The mixture A₃B₂ in a three-dimensional trap, with Gaussian forces

Three bosons A of mass 1 and two bosons B of mass 6 move in ℝ³, each with p²/2m + ½mx² (ħ = ω = 1). A pair at distance r has V = 2 exp(−r²) for AA, V = 4 exp(−r²) for AB and V = −2 exp(−r²) for BB. E is the ground-state energy.

Bounds, including those on the pairs' levels, are rounded outwards (lower ones down, upper ones up). The gap and percentages come from the printed numbers.

The total mass is 3 + 12 = 15. Post's identity makes H − 3/2 a sum of pair terms ½wp² + ½kr² + V, with k = mm′/15 and w = (m + m′)²/(15mm′). Bazley's projection certifies their levels.
pair | number | k | w | √(wk) | first order | level ≥
AA | 3 | 1/15 | 4/15 | 0.1333 | 0.2000 + 0.3849 | 0.3452
AB | 6 | 2/5 | 49/90 | 0.46667 | 0.7000 + 1.2542 | 1.3345
BB | 1 | 12/5 | 4/15 | 0.8000 | 1.2000 − 1.2990 | −0.1846
So E ≥ 1.5 + 3 × 0.3452 + 6 × 1.3345 − 0.1846 = 10.3580.

The internal kinetic energy of A₃ and B₂ can be reshared, since any normalized mix of pᵢ − P/N, pⱼ − P′/N′ and two species' relative momentum is conjugate to r, with P and P′ their total momenta. A share s from N bosons of total mass M gives like pairs w = 4s/M, and n unlike pairs √w = Σ√(s(N − 1)²/Mn) + √((M + M′)²/15MM′n). A gives 0.24 (was 1/5) to AA and 0.76 (was 4/5) to AB; B gives 0.065 (was 1/5) to AB and 0.935 (was 4/5) to BB (0.32 s to optimize).
pair | w, rounded down | √(wk) | first order | level ≥
AA | 0.24 × 4/3 ≥ 0.32000 | 0.14606 | 0.2191 + 0.3509 | 0.3610
AB | [√(0.76 × 2/9) + √(0.065 × 1/72) + √(5/72)]² ≥ 0.49636 | 0.4456 | 0.6684 + 1.3014 | 1.3114
BB | 0.935 × 1/3 ≥ 0.31166 | 0.86486 | 1.2973 − 1.2605 | −0.0487
Now E ≥ 1.5 + 3 × 0.3610 + 6 × 1.3114 − 0.0487 = 10.4027.

From above take exp(−½Σar²), with a = 0.03 for AA, 0.17 for AB and 3.5 for BB. A pair has ⟨r²⟩ = (3/2)R and ⟨exp(−r²)⟩ = (1 + R)^(−3/2), where R is its resistance in a network of conductances a. Modes within A have stiffness 3 × 0.03 + 2 × 0.17 = 0.43 and within B have stiffness 3 × 0.17 + 2 × 3.5 = 7.51. Energies are rounded up.
pair | R | (3/4)a(1/m + 1/m′) | (3/4)kR | ⟨V⟩ | all such pairs
AA | 2/0.43 ≈ 4.651 | 0.0450 | 0.2326 | 0.1489 | 1.2795
AB | (2/3)/0.43 + (1/2)/7.51 + 1/1.020 ≈ 2.5974 | 0.1488 | 0.7793 | 0.5863 | 9.0864
BB | 2/7.51 ≈ 0.2663 | 0.8750 | 0.4794 | −1.4035 | −0.0491
With the centre of mass, E ≤ 11.8168.

So 10.4027 ≤ E ≤ 11.8168. The gap 1.4141 is 26% of the trial state's Σ|⟨V⟩| = 5.37, and resharing closed 3% of Post's. Gaussians of the unrounded widths overshoot the reshared levels by totals of 0.2163 for AA, 1.1852 for AB and 0.0023 for BB, leaving 0.0103 for the trial state's extra kinetic energy and rounding. Repulsion wins, as E is above the free 7.5.

Changing only AB gives:
V for AB | A's share to AB | Post | reshared | upper
−4 exp(−r²) | 0.978 | −5.414 | −4.805 | −2.754
2 exp(−r²) | 0.736 | 9.143 | 9.197 | 9.823
8 exp(−r²) | 0.796 | 11.567 | 11.598 | 14.773